# Second-order perturbation theory made rigorous with dressed annihilators: 6 electrons in 5 orbitals of aminocarbene with its C–N bond stretched to 1.50 Å

Aminocarbene (CH₃N, SMILES [CH]N), with its C–N bond stretched from 1.30 to 1.50 Å. Bond lengths in Å: N–H5 1.01. We keep 6 electrons in 5 localized RHF/cc-pVDZ orbitals, and freeze the other 10. Filled in the mean field: 1 = σ(C–N), 2 = σ(N–H5), 3 = π(C–N). Empty: 4 = σ*(C–N), 5 = σ*(N–H5).

H = Σ h_pq E_pq + ½ Σ (pq|rs) (E_pq E_rs − δ_qr E_ps), where E_pq = a†_p↑ a_q↑ + a†_p↓ a_q↓. It is defined by these rounded integrals, in units of 5 millihartree, with h_pq = h_qp and (pq|rs) = (qp|rs) = (rs|pq). Any others are zero.
h11 = −705, h22 = −706, h33 = −606, h44 = −475, h55 = −480, h12 = −45, h14 = 97, h15 = −3, h24 = 8, h25 = −99, h45 = −1
(11|11) = 149, (11|22) = 94, (11|33) = 109, (11|44) = 130, (11|55) = 88, (22|22) = 156, (22|33) = 103, (22|44) = 85, (22|55) = 136, (33|33) = 113, (33|44) = 98, (33|55) = 94, (44|44) = 129, (44|55) = 80, (55|55) = 132
(12|12) = 4, (13|13) = 12, (14|14) = 32, (15|15) = 4, (23|23) = 9, (24|24) = 4, (25|25) = 33, (34|34) = 5, (35|35) = 4, (45|45) = 3
(11|12) = 4, (11|14) = −14, (11|15) = −3, (11|24) = −6, (11|25) = 24, (11|45) = 2, (22|12) = 5, (22|14) = −24, (22|15) = 6, (22|24) = 1, (22|25) = 12, (33|12) = 4, (33|14) = −21, (33|15) = −1, (33|24) = −1, (33|25) = 24, (33|45) = 3, (44|12) = 3, (44|14) = −1, (44|15) = −3, (44|24) = −5, (44|25) = 21, (44|45) = 2, (55|12) = 3, (55|14) = −23, (55|15) = 5, (55|24) = 2, (55|25) = 3, (55|45) = 1
(12|14) = −3, (12|15) = 3, (12|24) = −3, (12|25) = 3, (12|45) = −3, (13|23) = 5, (13|34) = −4, (13|35) = 2, (14|24) = −1, (14|25) = −11, (14|45) = −2, (15|24) = −2, (15|25) = −2, (15|45) = −3, (23|34) = −2, (23|35) = 5, (24|25) = −1, (24|45) = 3, (25|45) = 2, (34|35) = −1

Proved bounds are rounded outwards, and the gaps between them come from the printed numbers. Means, estimates and other approximate numbers below are rounded one at a time, so a list of them can miss its exact total in the last digit, and one that shows as zero may just be small.

The aim is to bound the lowest energy E of 6 electrons from below. The plan, which follows Hastings, is to square operators that annihilate the ground state to first order in the repulsion. Write E12 for E_pq with p = 1 and q = 2, n1 = E11, T12 = E12 + E21, a1 = a_1↑ and |A|² = A†A.

## Normal order about the mean field

The mean-field determinant Φ = |22200⟩ has the energy −2442, which is worked out below. Let i and j run over its filled orbitals and a and b over its empty ones, and count holes and excited electrons by x1 = 2 − n1, x2 = 2 − n2, x3 = 2 − n3, x4 = n4 and x5 = n5. Then
H = −2442 + F + V + V† + W,
where V = ½ Σ (ia|jb) E_ai E_bj excites two electrons:
V = 16 E41² − E41E42 − 11 E41E52 + 2 E51² − 2 E51E42 − 2 E51E52 + 2 E42² − E42E52 + 16.5 E52² + 2.5 E43² − E43E53 + 2 E53²
W is the rest of the repulsion, written with operators X_pq (p ≤ q) that give zero on Φ: the de-excitations E_ia, the T_ij and T_ab, and δn_p, which is n_p less its value in Φ. It is Σ (pq|rs) X_pq† X_rs, with a factor ½ on each term in which neither X is a de-excitation. That leaves a one-electron operator F. It is the Fock operator, measured from Φ,
166 x1 + 169 x2 + 90 x3 + 110 x4 + 115 x5 − 33 T12 − T15 + T25 + 11 T45
less the self-repulsion that W gives to a single hole or excited electron, which is ½ Σ_k (ik|kj) or ½ Σ_c (ac|cb), summed over the orbitals on its own side:
F = 83.5 x1 + 84.5 x2 + 23 x3 + 44 x4 + 47.5 x5 − 26 T12 − T15 + T25 + 9.5 T45

## A trial state

H is small enough to diagonalize numerically, so we use the ground state and its energy to choose a short trial state, allowing up to seven configurations and 26 determinants in all. For an upper bound, mix these configurations, where |↑↓202⟩ means a†_1↑ a†_2↓ a†_3↑ a†_3↓ a†_5↑ a†_5↓ acting on the vacuum, and so on:
φ1 = |22200⟩
φ2 = |20202⟩
φ3 = |02220⟩
φ4 = |↑↑2↓↓⟩ + |↑↓2↑↓⟩ − 2|↑↓2↓↑⟩ − 2|↓↑2↑↓⟩ + |↓↑2↓↑⟩ + |↓↓2↑↑⟩
φ5 = |↑↓202⟩ − |↓↑202⟩
φ6 = |22020⟩
φ7 = |00222⟩
The determinant |22200⟩ has the energy −2·705 − 2·706 − 2·606 + 149 + 156 + 113 + 4·94 + 4·109 + 4·103 − 2·4 − 2·12 − 2·9 = −2442. By the Slater–Condon rules, the lower triangle of ⟨φi|H + 2442|φj⟩ is
φ1: 0
φ2: 33, 378
φ3: 32, 0, 374
φ4: 66, 48, 48, 4752
φ5: 4, −60, 0, 60, 768
φ6: 5, 0, 12, 0, 0, 260
φ7: 0, 32, 33, 66, −2, 0, 758
Take ψ = 200 φ1 − 17 φ2 − 17 φ3 − 2 φ4 − 2 φ5 − 3 φ6 + 2 φ7. Then ⟨ψ|H + 2442|ψ⟩ = −260000 and ⟨ψ|ψ⟩ = 40647, so E ≤ −2442 − 260000/40647 ≤ −2448.39.

For comparison, second-order perturbation theory lowers the energy by Σ (ia|jb)(2 (ia|jb) − (ib|ja))/(ε_a + ε_b − ε_i − ε_j). With the diagonal of the Fock matrix as ε, and one term for each set of orbitals, that is 1024/552 + 2/555 + 412/560 + 16/562 + 8/565 + 16/558 + 2/563 + 1089/568 + 25/400 + 2/405 + 16/410 ≈ 4.69. It is an estimate, and not a bound in either direction.

## Dropping the rest of the repulsion

W gives zero on Φ, so dropping it costs nothing at first order. But it has to be nonnegative, and the factor ½, or the rounding of the integrals, can spoil that. Here T23² has the coefficient 4.5, |E35|² has 4 and each of their cross terms 5, whose square is more than the product. Add a little of some |X|², and pay for that out of F, using |E_ia|² ≤ x_i + x_a, δn_p² ≤ 2 x_p, and T_pq² ≤ 2 x_p + 2 x_q for two filled or two empty orbitals. Where W has some to spare, it can give to F instead, because an integer q has q² ≥ ±q. We tune these amounts numerically for the best bound, together with the weights of the squares in the next section.

Since the δn add up to zero, δn5 can be eliminated, and an exact Cholesky factorization of the coefficients then shows that
W + 3.7 δn4² + 3.5 δn5² + 1.3 T12² + 3.3|E15|² + 2.9|E24|² + 2|E35|² + 0.9 T45² − 3.9 δn1² − 7.5 δn2² ≥ 0.
The terms after W are at most 2 x1 − 2 x2 + 2 x3 + 12.1 x4 + 14.1 x5, which comes out of F.

## Dressing the annihilators

To first order the ground state is (1 − ½ Σ t_iajb E_ai E_bj) Φ, for some amplitudes t. To that order it is annihilated by a_a + θ_a and by a_i† + θ_i, where
θ_a = Σ t_iajb a_i E_bj (summed over i, j, b) and θ_i = −Σ t_iajb a_a† E_bj (summed over a, j, b).
Square each of these with a weight w_p, and add its partner w_p |θ_p†|², and the same for spin down. The squares contain w_p x_p, which comes out of F. Their cross terms add up to exactly V + V† if
t_iajb = (ia|jb)/(w_i + w_a + w_j + w_b).
What remains is the anticommutator w_p (θ†θ + θθ†), in which the partner has cancelled the terms with six fermion operators. To bound it, expand θ = Σ c_m m, where each m is a different product of three operators that create holes or excited electrons. Each m†m + mm† is at most 1. If m and m′ have no factor in common, m† anticommutes with m′. If they share one or two factors, their cross terms are at most ½ |c c′| or |c c′| times the number of holes and excited electrons in the spin orbitals that they don't share.

The constants add up to the second-order formula with w_a in place of ε_a and −w_i in place of ε_i, so the weights should be as large as F allows. Its coefficients of x, after paying for W, are (81.5, 86.5, 21, 31.9, 33.4). There are as many holes as excited electrons, so a chemical potential can move any amount from one side to the other. Only the sums w_i + w_a matter, and the tightest limit is about w3 + w4 ≤ 52.9. It can be worth exceeding a limit, but then the leftover one-electron operator goes negative, and that is paid for below. To avoid that, some must also be kept back for the cross terms, and a term b T_pq between two filled or two empty orbitals needs the amounts kept back from them to have a product of about b² or more. We alternate between tuning and adjusting what is kept back for the cross terms, and stop after three adjustments. Tuning the weights numerically, together with the changes to W, gives
w1 = 46, w2 = 51, w3 = 18, w4 = 21, w5 = 18
The second-order formula then gives 1024/134 + 2/139 + 412/136 + 16/128 + 8/133 + 16/144 + 2/141 + 1089/138 + 25/78 + 2/75 + 16/72 ≈ 19.46.
With Σ for the sum over the two spins, and rounding up,
θ1 = −(32/134) a4†E41 + (1/139) a4†E42 + (11/136) a4†E52 − (4/128) a5†E51 + (2/136) a5†E42 + (2/133) a5†E52
46 Σ (θ1†θ1 + θ1θ1†) ≤ 6.39 + 1.11 x1 + 1.47 x2 + 1.59 x4 + 1.79 x5
θ2 = (1/139) a4†E41 + (2/136) a4†E51 − (4/144) a4†E42 + (1/141) a4†E52 + (11/136) a5†E41 + (2/133) a5†E51 + (1/141) a5†E42 − (33/138) a5†E52
51 Σ (θ2†θ2 + θ2θ2†) ≤ 7.09 + 1.76 x1 + 1.37 x2 + 2.16 x4 + 1.93 x5
θ3 = −(5/78) a4†E43 + (1/75) a4†E53 + (1/75) a5†E43 − (4/72) a5†E53
18 Σ (θ3†θ3 + θ3θ3†) ≤ 0.28 + 0.13 x4 + 0.13 x5
θ4 = (32/134) a1E41 − (1/139) a1E42 − (11/136) a1E52 − (1/139) a2E41 − (2/136) a2E51 + (4/144) a2E42 − (1/141) a2E52 + (5/78) a3E43 − (1/75) a3E53
21 Σ (θ4†θ4 + θ4θ4†) ≤ 3.09 + 1.1 x1 + 0.91 x2 + 0.41 x3 + 0.51 x4 + 0.65 x5
θ5 = (4/128) a1E51 − (2/136) a1E42 − (2/133) a1E52 − (11/136) a2E41 − (2/133) a2E51 − (1/141) a2E42 + (33/138) a2E52 − (1/75) a3E43 + (4/72) a3E53
18 Σ (θ5†θ5 + θ5θ5†) ≤ 2.64 + 0.9 x1 + 1.03 x2 + 0.33 x3 + 0.61 x4 + 0.49 x5

Subtracting all this leaves the one-electron operator
30.63 x1 + 30.72 x2 + 2.26 x3 + 5.9 x4 + 10.41 x5 − 26 T12 − T15 + T25 + 9.5 T45
It is zero in Φ. Filling the lowest eigenvectors of its matrix, with their eigenvalues bounded in exact arithmetic, shows that it is never below −0.57. Hence
E ≥ −2442 − 6.39 − 7.09 − 0.28 − 3.09 − 2.64 − 0.57 = −2462.06

The lower bound is at most 13.67 below the upper bound. Evaluating each nonnegative part in ψ shows where that slack lies.

| part | slack |
| --- | --- |
| the squares of the dressed operators | 8.93 |
| their partners | 0.14 |
| the bounds on the anticommutators | 0.37 |
| the dropped W, and the bounds on the terms added to it | 2.49 |
| the leftover one-electron operator | 1.73 |
| rounding of the total and of the rows above | 0.01 |

We also tried keeping parts of |E14|² and |E25|² back from W and dressing them too, but that raised the bound by only about 0.36, so we stay with the simpler proof. For such a try we roughly estimate each de-excitation's gain, and take up to four, in the order of their orbitals, from those whose estimates are over 8% of the largest.

## Result

So −2462.06 ≤ E ≤ −2448.39 is proved for this Hamiltonian. The window is 13.67 wide (about 68 millihartree), against the 6.39 by which the upper bound lies below the mean-field determinant. Diagonalizing in floating point gives E ≈ −2448.66, which isn't part of the proof.

# The same method for 4 electrons in 4 orbitals of dihydroxycarbene

Dihydroxycarbene (CH₂O₂, SMILES O[C]O, with its heavy atoms numbered from the left). Bond lengths in Å: O3–H5 0.99. We keep 4 electrons in 4 localized RHF/6-31G* orbitals, and freeze the other 20. Filled in the mean field: 1 = σ(O3–H5), 2 = sp(C). Empty: 3 = p(C), 4 = σ*(O3–H5).

H = Σ h_pq E_pq + ½ Σ (pq|rs) (E_pq E_rs − δ_qr E_ps), where E_pq = a†_p↑ a_q↑ + a†_p↓ a_q↓. It is defined by these rounded integrals, in units of 5 millihartree, with h_pq = h_qp and (pq|rs) = (qp|rs) = (rs|pq). Any others are zero.
h11 = −467, h22 = −328, h33 = −283, h44 = −247, h12 = 13, h14 = −34
(11|11) = 165, (11|22) = 54, (11|33) = 69, (11|44) = 140, (22|22) = 130, (22|33) = 104, (22|44) = 52, (33|33) = 113, (33|44) = 63, (44|44) = 134
(12|12) = 1, (13|13) = 2, (14|14) = 36, (23|23) = 14, (24|24) = 3, (34|34) = 1
(11|12) = −1, (11|14) = 19, (11|24) = −8, (22|12) = −2, (22|14) = 8, (22|24) = 12, (33|12) = −3, (33|14) = 12, (33|24) = 7, (44|14) = 5, (44|24) = −8
(12|14) = −4, (13|23) = −1, (13|34) = 1, (14|24) = 1, (23|34) = 2

The aim is to bound the lowest energy E of 4 electrons from below.

## Normal order about the mean field

The mean-field determinant Φ = |2200⟩ has the energy −1081, which is worked out below. Let i and j run over its filled orbitals and a and b over its empty ones, and count holes and excited electrons by x1 = 2 − n1, x2 = 2 − n2, x3 = n3 and x4 = n4. Then
H = −1081 + F + V + V† + W,
where V = ½ Σ (ia|jb) E_ai E_bj excites two electrons:
V = E31² − E31E32 + 18 E41² + E41E42 + 7 E32² + 1.5 E42²
W is the rest of the repulsion, written with operators X_pq (p ≤ q) that give zero on Φ: the de-excitations E_ia, the T_ij and T_ab, and δn_p, which is n_p less its value in Φ. That leaves a one-electron operator F. It is the Fock operator, measured from Φ,
195 x1 + 91 x2 + 47 x3 + 98 x4 + 10 T12 + T14
less the self-repulsion that W gives to a single hole or excited electron, which is ½ Σ_k (ik|kj) or ½ Σ_c (ac|cb), summed over the orbitals on its own side:
F = 112 x1 + 25.5 x2 − 10 x3 + 30.5 x4 + 8.5 T12 + T14

## A trial state

H is small enough to diagonalize numerically, so we use the ground state and its energy to choose a short trial state, allowing up to seven configurations and 26 determinants in all. For an upper bound, mix these configurations, where |2200⟩ means a†_1↑ a†_1↓ a†_2↑ a†_2↓ acting on the vacuum, and so on:
φ1 = |2200⟩
φ2 = |0202⟩
φ3 = |2020⟩
φ4 = |0022⟩
The determinant |2200⟩ has the energy −2·467 − 2·328 + 165 + 130 + 4·54 − 2·1 = −1081. By the Slater–Condon rules, the lower triangle of ⟨φi|H + 1081|φj⟩ is
φ1: 0
φ2: 36, 397
φ3: 14, 0, 131
φ4: 0, 14, 36, 518
Take ψ = 100 φ1 − 9 φ2 − 11 φ3 + φ4. Then ⟨ψ|H + 1081|ψ⟩ = −48118 and ⟨ψ|ψ⟩ = 10203, so E ≤ −1081 − 48118/10203 ≤ −1085.71.

For comparison, second-order perturbation theory lowers the energy by Σ (ia|jb)(2 (ia|jb) − (ib|ja))/(ε_a + ε_b − ε_i − ε_j). With the diagonal of the Fock matrix as ε, and one term for each set of orbitals, that is 4/484 + 2/380 + 1296/586 + 2/482 + 196/276 + 9/378 ≈ 2.96.

## Dropping the rest of the repulsion

W gives zero on Φ, so dropping it costs nothing at first order. But it has to be nonnegative, and the factor ½, or the rounding of the integrals, can spoil that. Add a little of some |X|², and pay for that out of F, using |E_ia|² ≤ x_i + x_a, δn_p² ≤ 2 x_p, and T_pq² ≤ 2 x_p + 2 x_q for two filled or two empty orbitals. Where W has some to spare, it can give to F instead, because an integer q has q² ≥ ±q.

Since the δn add up to zero, δn4 can be eliminated, and an exact Cholesky factorization of the coefficients then shows that
W + 0.4 T12² + 2.6|E24|² + 0.5 T34² − 12 δn3² − 0.7 δn4² ≥ 0.
The terms after W are at most 0.8 x1 + 3.4 x2 − 11 x3 + 2.9 x4, which comes out of F.

## Dressing the annihilators

The constants add up to the second-order formula with w_a in place of ε_a and −w_i in place of ε_i, so the weights should be as large as F allows. Its coefficients of x, after paying for W, are (111.2, 22.1, 1, 27.6). Only the sums w_i + w_a matter, and the tightest limit is about w2 + w3 ≤ 23.1. It can be worth exceeding a limit, but then the leftover one-electron operator goes negative, and that is paid for below. Tuning the weights numerically, together with the changes to W, gives
w1 = 79, w2 = 9.5, w3 = 9.5, w4 = 34
The second-order formula then gives 4/177 + 2/107.5 + 1296/226 + 2/156.5 + 196/38 + 9/87 ≈ 11.05.
With Σ for the sum over the two spins, and rounding up,
θ1 = −(2/177) a3†E31 + (1/107.5) a3†E32 − (36/226) a4†E41 − (1/156.5) a4†E42
79 Σ (θ1†θ1 + θ1θ1†) ≤ 4.05 + 0.09 x1 + 0.09 x2 + 0.15 x3 + 0.15 x4
θ2 = (1/107.5) a3†E31 − (14/38) a3†E32 − (1/156.5) a4†E41 − (3/87) a4†E42
9.5 Σ (θ2†θ2 + θ2θ2†) ≤ 2.61 + 0.04 x1 + 0.04 x2 + 0.13 x3 + 0.13 x4
θ3 = (2/177) a1E31 − (1/107.5) a1E32 − (1/107.5) a2E31 + (14/38) a2E32
9.5 Σ (θ3†θ3 + θ3θ3†) ≤ 2.59 + 0.11 x1 + 0.11 x2
θ4 = (36/226) a1E41 + (1/156.5) a1E42 + (1/156.5) a2E41 + (3/87) a2E42
34 Σ (θ4†θ4 + θ4θ4†) ≤ 1.82 + 0.28 x1 + 0.28 x2

Subtracting all this leaves the one-electron operator
31.68 x1 + 12.08 x2 − 8.78 x3 − 6.68 x4 + 8.5 T12 + T14
It is zero in Φ. Filling the lowest eigenvectors of its matrix, with their eigenvalues bounded in exact arithmetic, shows that it is never below −0.17. Hence
E ≥ −1081 − 4.05 − 2.61 − 2.59 − 1.82 − 0.17 = −1092.24

The lower bound is at most 6.53 below the upper bound.

| part | slack |
| --- | --- |
| the squares of the dressed operators | 3.74 |
| their partners | 0.11 |
| the bounds on the anticommutators | 0.05 |
| the dropped W, and the bounds on the terms added to it | 1.97 |
| the leftover one-electron operator | 0.65 |
| rounding of the total and of the rows above | 0.01 |

## Dressing the de-excitations too

The squares would vanish on the ground state, to first order, if their amplitudes were right. But moving the pair from 2 to 3 has t ≈ 0.37, against 0.11 in ψ, because its denominator is too small. The dropped W contains (ia|ia) |E_ia|², which repels the state in which both electrons have moved from i to a. So keep a part k |E_ia|² back from W, and dress it as well. Between the occupations (2, 0) and (0, 2) of i and a, |E_ia|² + t (E_ai² + E_ia²) + 2t² is at least the square 2 (t, 1)ᵀ(t, 1), and elsewhere it is nonnegative. That adds 2k to the denominator D = 2 w_i + 2 w_a of this one amplitude. If all of K = (ia|ia) could be kept, the gain would be K²/D − K²/(D + 2K).

| i → a | K | D | estimated gain |
| --- | --- | --- | --- |
| 1 → 3 | 2 | 177 | 0.00 |
| 1 → 4 | 36 | 226 | 1.39 |
| 2 → 3 | 14 | 38 | 2.19 |
| 2 → 4 | 3 | 87 | 0.01 |

But the more is kept, the more it costs to keep the rest of W nonnegative. In this step we consider only the de-excitations whose estimated gains are over 8% of the largest, and at most the first four of those. Try it for 1 → 4 and 2 → 3. Tuning everything again keeps little or nothing for 1 → 4, so leave that one out and tune once more. That gives k = 9.5 for 2 → 3.

Since the δn add up to zero, δn4 can be eliminated, and an exact Cholesky factorization of the coefficients then shows that
W − 9.5|E23|² + 0.4 T12² + 0.3|E13|² + 2.4|E24|² + 1.5 T34² − 12 δn3² − 1.3 δn4² ≥ 0.
Apart from those kept back, the terms after W are at most 1.1 x1 + 3.2 x2 − 8.7 x3 + 4.1 x4, which comes out of F.

The weights from the same tuning are
w1 = 83, w2 = 8.1, w3 = 8.1, w4 = 33
for which the second-order formula gives 4/182.2 + 2/107.3 + 1296/232 + 2/157.1 + 196/51.4 + 9/82.2 ≈ 9.56.
With the new denominators in the θ,
83 Σ (θ1†θ1 + θ1θ1†) ≤ 4.04 + 0.1 x1 + 0.1 x2 + 0.15 x3 + 0.15 x4
8.1 Σ (θ2†θ2 + θ2θ2†) ≤ 1.23 + 0.03 x1 + 0.03 x2 + 0.09 x3 + 0.09 x4
8.1 Σ (θ3†θ3 + θ3θ3†) ≤ 1.21 + 0.07 x1 + 0.07 x2
33 Σ (θ4†θ4 + θ4θ4†) ≤ 1.69 + 0.27 x1 + 0.27 x2
9.5 (|E23|² + (14/51.4)(E32² + E23²)) ≥ −1.41

Subtracting all this leaves the one-electron operator
27.43 x1 + 13.73 x2 − 9.64 x3 − 6.84 x4 + 8.5 T12 + T14
It is zero in Φ. Filling the lowest eigenvectors of its matrix, with their eigenvalues bounded in exact arithmetic, shows that it is never below −0.2. Hence
E ≥ −1081 − 4.04 − 1.23 − 1.21 − 1.69 − 1.41 − 0.2 = −1090.78

The lower bound is at most 5.07 below the upper bound.

| part | slack |
| --- | --- |
| the squares of the dressed operators | 1.98 |
| their partners | 0.07 |
| the bounds on the anticommutators | 0.05 |
| the dressed E23 | 0.51 |
| the dropped W, and the bounds on the terms added to it | 1.82 |
| the leftover one-electron operator | 0.63 |
| rounding of the total and of the rows above | 0.01 |

## Result

So −1090.78 ≤ E ≤ −1085.71 is proved for this Hamiltonian. The window is 5.07 wide (about 25 millihartree), against the 4.71 by which the upper bound lies below the mean-field determinant. Diagonalizing in floating point gives E ≈ −1085.82, which isn't part of the proof.

# The same method for three empty orbitals and one lone pair of GaC⁺ at 3.60 Å

GaC⁺, with its nuclei 3.60 Å apart along z. We keep 2 electrons in 6 localized RHF/def2-SVP orbitals, and freeze the other 34. Filled in the mean field: 1 = s(Ga). Empty: 2 = py(Ga), 3 = px(Ga), 4 = pz(Ga), 5 = outer py(Ga), 6 = outer px(Ga). Outer orbitals lie beyond the valence shells.

H = Σ h_pq E_pq + ½ Σ (pq|rs) (E_pq E_rs − δ_qr E_ps), where E_pq = a†_p↑ a_q↑ + a†_p↓ a_q↓. It is defined by these rounded integrals, in units of 10 millihartree, with h_pq = h_qp and (pq|rs) = (qp|rs) = (rs|pq). Any others are zero.
h11 = −112, h22 = −78, h33 = −78, h44 = −78, h55 = −38, h66 = −37, h25 = 10, h36 = 10
(11|11) = 39, (11|22) = 33, (11|33) = 33, (11|44) = 33, (11|55) = 30, (11|66) = 30, (22|22) = 32, (22|33) = 28, (22|44) = 28, (22|55) = 28, (22|66) = 25, (33|33) = 32, (33|44) = 28, (33|55) = 25, (33|66) = 28, (44|44) = 32, (44|55) = 26, (44|66) = 26, (55|55) = 26, (55|66) = 24, (66|66) = 26
(12|12) = 7, (13|13) = 7, (14|14) = 7, (15|15) = 3, (16|16) = 3, (23|23) = 2, (24|24) = 2, (25|25) = 5, (26|26) = 1, (34|34) = 2, (35|35) = 1, (36|36) = 5, (45|45) = 1, (46|46) = 1, (56|56) = 1
(11|25) = −9, (11|36) = −9, (22|25) = −7, (22|36) = −6, (33|25) = −6, (33|36) = −7, (44|25) = −6, (44|36) = −6, (55|25) = −5, (55|36) = −5, (66|25) = −5, (66|36) = −5
(12|15) = −4, (13|16) = −4, (23|56) = 1, (25|36) = 4, (26|35) = 1

The aim is to bound the lowest energy E of 2 electrons from below.

## Normal order about the mean field

The mean-field determinant Φ = |200000⟩ has the energy −185, which is worked out below. Let i and j run over its filled orbitals and a and b over its empty ones, and count holes and excited electrons by x1 = 2 − n1, x2 = n2, x3 = n3, x4 = n4, x5 = n5 and x6 = n6. Then
H = −185 + F + V + V† + W,
where V = ½ Σ (ia|jb) E_ai E_bj excites two electrons:
V = 3.5 E21² − 4 E21E51 + 3.5 E31² − 4 E31E61 + 3.5 E41² + 1.5 E51² + 1.5 E61²
W is the rest of the repulsion, written with operators X_pq (p ≤ q) that give zero on Φ: the de-excitations E_ia, the T_ij and T_ab, and δn_p, which is n_p less its value in Φ. That leaves a one-electron operator F. It is the Fock operator, measured from Φ,
73 x1 − 19 x2 − 19 x3 − 19 x4 + 19 x5 + 20 x6 − 4 T25 − 4 T36
less the self-repulsion that W gives to a single hole or excited electron, which is ½ Σ_k (ik|kj) or ½ Σ_c (ac|cb), summed over the orbitals on its own side:
F = 53.5 x1 − 40 x2 − 40 x3 − 38 x4 + 2 x5 + 3 x6 + 2 T25 + 2 T36

## A trial state

H is small enough to diagonalize numerically, so we use the ground state and its energy to choose a short trial state, allowing up to seven configurations and 26 determinants in all. For an upper bound, mix these configurations, where |0↑00↓0⟩ means a†_2↑ a†_5↓ acting on the vacuum, and so on:
φ1 = |200000⟩
φ2 = |020000⟩
φ3 = |002000⟩
φ4 = |000200⟩
φ5 = |0↑00↓0⟩ − |0↓00↑0⟩
φ6 = |00↑00↓⟩ − |00↓00↑⟩
φ7 = |000020⟩
The determinant |200000⟩ has the energy −2·112 + 39 = −185. By the Slater–Condon rules, the lower triangle of ⟨φi|H + 185|φj⟩ is
φ1: 0
φ2: 7, 61
φ3: 7, 2, 61
φ4: 7, 2, 2, 61
φ5: −8, 6, 0, 0, 204
φ6: −8, 0, 6, 0, 4, 206
φ7: 3, 5, 1, 1, 10, 0, 135
Take ψ = 50 φ1 − 5 φ2 − 5 φ3 − 5 φ4 + 2 φ5 + 2 φ6 − φ7. Then ⟨ψ|H + 185|ψ⟩ = −7528 and ⟨ψ|ψ⟩ = 2592, so E ≤ −185 − 7528/2592 ≤ −187.90.

For comparison, second-order perturbation theory lowers the energy by Σ (ia|jb)(2 (ia|jb) − (ib|ja))/(ε_a + ε_b − ε_i − ε_j). With the diagonal of the Fock matrix as ε, and one term for each set of orbitals, that is 49/108 + 32/146 + 49/108 + 32/147 + 49/108 + 9/184 + 9/186 ≈ 1.90.

## Dropping the rest of the repulsion

W gives zero on Φ, so dropping it costs nothing at first order. But it has to be nonnegative, and the factor ½, or the rounding of the integrals, can spoil that. Add a little of some |X|², and pay for that out of F, using |E_ia|² ≤ x_i + x_a, δn_p² ≤ 2 x_p, and T_pq² ≤ 2 x_p + 2 x_q for two filled or two empty orbitals. Where W has some to spare, it can give to F instead, because an integer q has q² ≥ ±q.

Since the δn add up to zero, δn6 can be eliminated, and an exact Cholesky factorization of the coefficients then shows that
W + 2.7 δn5² + 2.7 δn6² − 0.8 δn2² − 0.8 δn3² − 1.1 δn4² ≥ 0.
The terms after W are at most −0.8 x2 − 0.8 x3 − 1.1 x4 + 5.4 x5 + 5.4 x6, which comes out of F.

## Dressing the annihilators

The constants add up to the second-order formula with w_a in place of ε_a and −w_i in place of ε_i, so the weights should be as large as F allows. Its coefficients of x, after paying for W, are (53.5, −39.2, −39.2, −36.9, −3.4, −2.4). Only the sums w_i + w_a matter, and the tightest limit is about w1 + w2 ≤ 14.3. It can be worth exceeding a limit, but then the leftover one-electron operator goes negative, and that is paid for below. Tuning the weights numerically, together with the changes to W, gives
w1 = 5.7, w2 = 5.7, w3 = 5.7, w4 = 9.5, w5 = 35, w6 = 36
The second-order formula then gives 49/22.8 + 32/52.1 + 49/22.8 + 32/53.1 + 49/30.4 + 9/81.4 + 9/83.4 ≈ 7.35.
With Σ for the sum over the two spins, and rounding up,
θ1 = −(7/22.8) a2†E21 + (4/52.1) a2†E51 − (7/22.8) a3†E31 + (4/53.1) a3†E61 − (7/30.4) a4†E41 + (4/52.1) a5†E21 − (3/81.4) a5†E51 + (4/53.1) a6†E31 − (3/83.4) a6†E61
5.7 Σ (θ1†θ1 + θ1θ1†) ≤ 3.05 + 1.99 x2 + 1.98 x3 + 1.31 x4 + 0.87 x5 + 0.86 x6
θ2 = (7/22.8) a1E21 − (4/52.1) a1E51
5.7 Σ (θ2†θ2 + θ2θ2†) ≤ 1.15 + 0.14 x2 + 0.14 x5
θ3 = (7/22.8) a1E31 − (4/53.1) a1E61
5.7 Σ (θ3†θ3 + θ3θ3†) ≤ 1.14 + 0.14 x3 + 0.14 x6
θ4 = (7/30.4) a1E41
9.5 Σ (θ4†θ4 + θ4θ4†) ≤ 1.01
θ5 = −(4/52.1) a1E21 + (3/81.4) a1E51
35 Σ (θ5†θ5 + θ5θ5†) ≤ 0.51 + 0.1 x2 + 0.1 x5
θ6 = −(4/53.1) a1E31 + (3/83.4) a1E61
36 Σ (θ6†θ6 + θ6θ6†) ≤ 0.51 + 0.1 x3 + 0.1 x6

Subtracting all this leaves the one-electron operator
47.8 x1 − 47.13 x2 − 47.12 x3 − 47.71 x4 − 39.51 x5 − 39.5 x6 + 2 T25 + 2 T36
It is zero in Φ. Filling the lowest eigenvectors of its matrix, with their eigenvalues bounded in exact arithmetic, shows that it is never below 0. Hence
E ≥ −185 − 3.05 − 1.15 − 1.14 − 1.01 − 0.51 − 0.51 = −192.37

The lower bound is at most 4.47 below the upper bound.

| part | slack |
| --- | --- |
| the squares of the dressed operators | 2.77 |
| their partners | 0.16 |
| the bounds on the anticommutators | 0.26 |
| the dropped W, and the bounds on the terms added to it | 1.25 |
| the leftover one-electron operator | 0.02 |
| rounding of the total and of the rows above | 0.01 |

## Dressing the de-excitations too

The squares would vanish on the ground state, to first order, if their amplitudes were right. But moving the pair from 1 to 2 has t ≈ 0.31, against 0.10 in ψ, because its denominator is too small. So keep a part k |E_ia|² back from W, and dress it as well.

| i → a | K | D | estimated gain |
| --- | --- | --- | --- |
| 1 → 2 | 7 | 22.8 | 0.82 |
| 1 → 3 | 7 | 22.8 | 0.82 |
| 1 → 4 | 7 | 30.4 | 0.51 |
| 1 → 5 | 3 | 81.4 | 0.01 |
| 1 → 6 | 3 | 83.4 | 0.01 |

Try it for 1 → 2, 1 → 3 and 1 → 4. Tuning everything again gives k = 1.6 for 1 → 2, k = 1.6 for 1 → 3 and k = 6.9 for 1 → 4.

Since the δn add up to zero, δn6 can be eliminated, and an exact Cholesky factorization of the coefficients then shows that
W − 1.6|E12|² − 1.6|E13|² − 6.9|E14|² + 2.4 δn5² + 2.4 δn6² − 0.8 δn2² − 0.8 δn3² − 1.1 δn4² ≥ 0.
Apart from those kept back, the terms after W are at most −0.8 x2 − 0.8 x3 − 1.1 x4 + 4.8 x5 + 4.8 x6, which comes out of F.

The weights from the same tuning are
w1 = 5.9, w2 = 5.9, w3 = 6, w4 = 9.8, w5 = 37, w6 = 38
for which the second-order formula gives 49/26.8 + 32/54.7 + 49/27 + 32/55.8 + 49/45.2 + 9/85.8 + 9/87.8 ≈ 6.09.
With the new denominators in the θ,
5.9 Σ (θ1†θ1 + θ1θ1†) ≤ 2.16 + 1.51 x2 + 1.5 x3 + 0.81 x4 + 0.72 x5 + 0.71 x6
5.9 Σ (θ2†θ2 + θ2θ2†) ≤ 0.87 + 0.12 x2 + 0.12 x5
6 Σ (θ3†θ3 + θ3θ3†) ≤ 0.87 + 0.12 x3 + 0.12 x6
9.8 Σ (θ4†θ4 + θ4θ4†) ≤ 0.48
37 Σ (θ5†θ5 + θ5θ5†) ≤ 0.49 + 0.1 x2 + 0.1 x5
38 Σ (θ6†θ6 + θ6θ6†) ≤ 0.48 + 0.1 x3 + 0.1 x6
1.6 (|E12|² + (7/26.8)(E21² + E12²)) ≥ −0.22
1.6 (|E13|² + (7/27)(E31² + E13²)) ≥ −0.22
6.9 (|E14|² + (7/45.2)(E41² + E14²)) ≥ −0.34

Subtracting all this leaves the one-electron operator
47.6 x1 − 46.83 x2 − 46.92 x3 − 47.51 x4 − 40.74 x5 − 40.73 x6 + 2 T25 + 2 T36
It is zero in Φ. Filling the lowest eigenvectors of its matrix, with their eigenvalues bounded in exact arithmetic, shows that it is never below 0. Hence
E ≥ −185 − 2.16 − 0.87 − 0.87 − 0.48 − 0.49 − 0.48 − 0.22 − 0.22 − 0.34 = −191.13

The lower bound is at most 3.23 below the upper bound.

| part | slack |
| --- | --- |
| the squares of the dressed operators | 1.61 |
| their partners | 0.11 |
| the bounds on the anticommutators | 0.20 |
| the dressed E12 | 0.09 |
| the dressed E13 | 0.10 |
| the dressed E14 | 0.06 |
| the dropped W, and the bounds on the terms added to it | 1.04 |
| the leftover one-electron operator | 0.01 |
| rounding of the total and of the rows above | 0.01 |

## Result

So −191.13 ≤ E ≤ −187.90 is proved for this Hamiltonian. The window is 3.23 wide (about 32 millihartree), against the 2.9 by which the upper bound lies below the mean-field determinant. Diagonalizing in floating point gives E ≈ −187.96, which isn't part of the proof.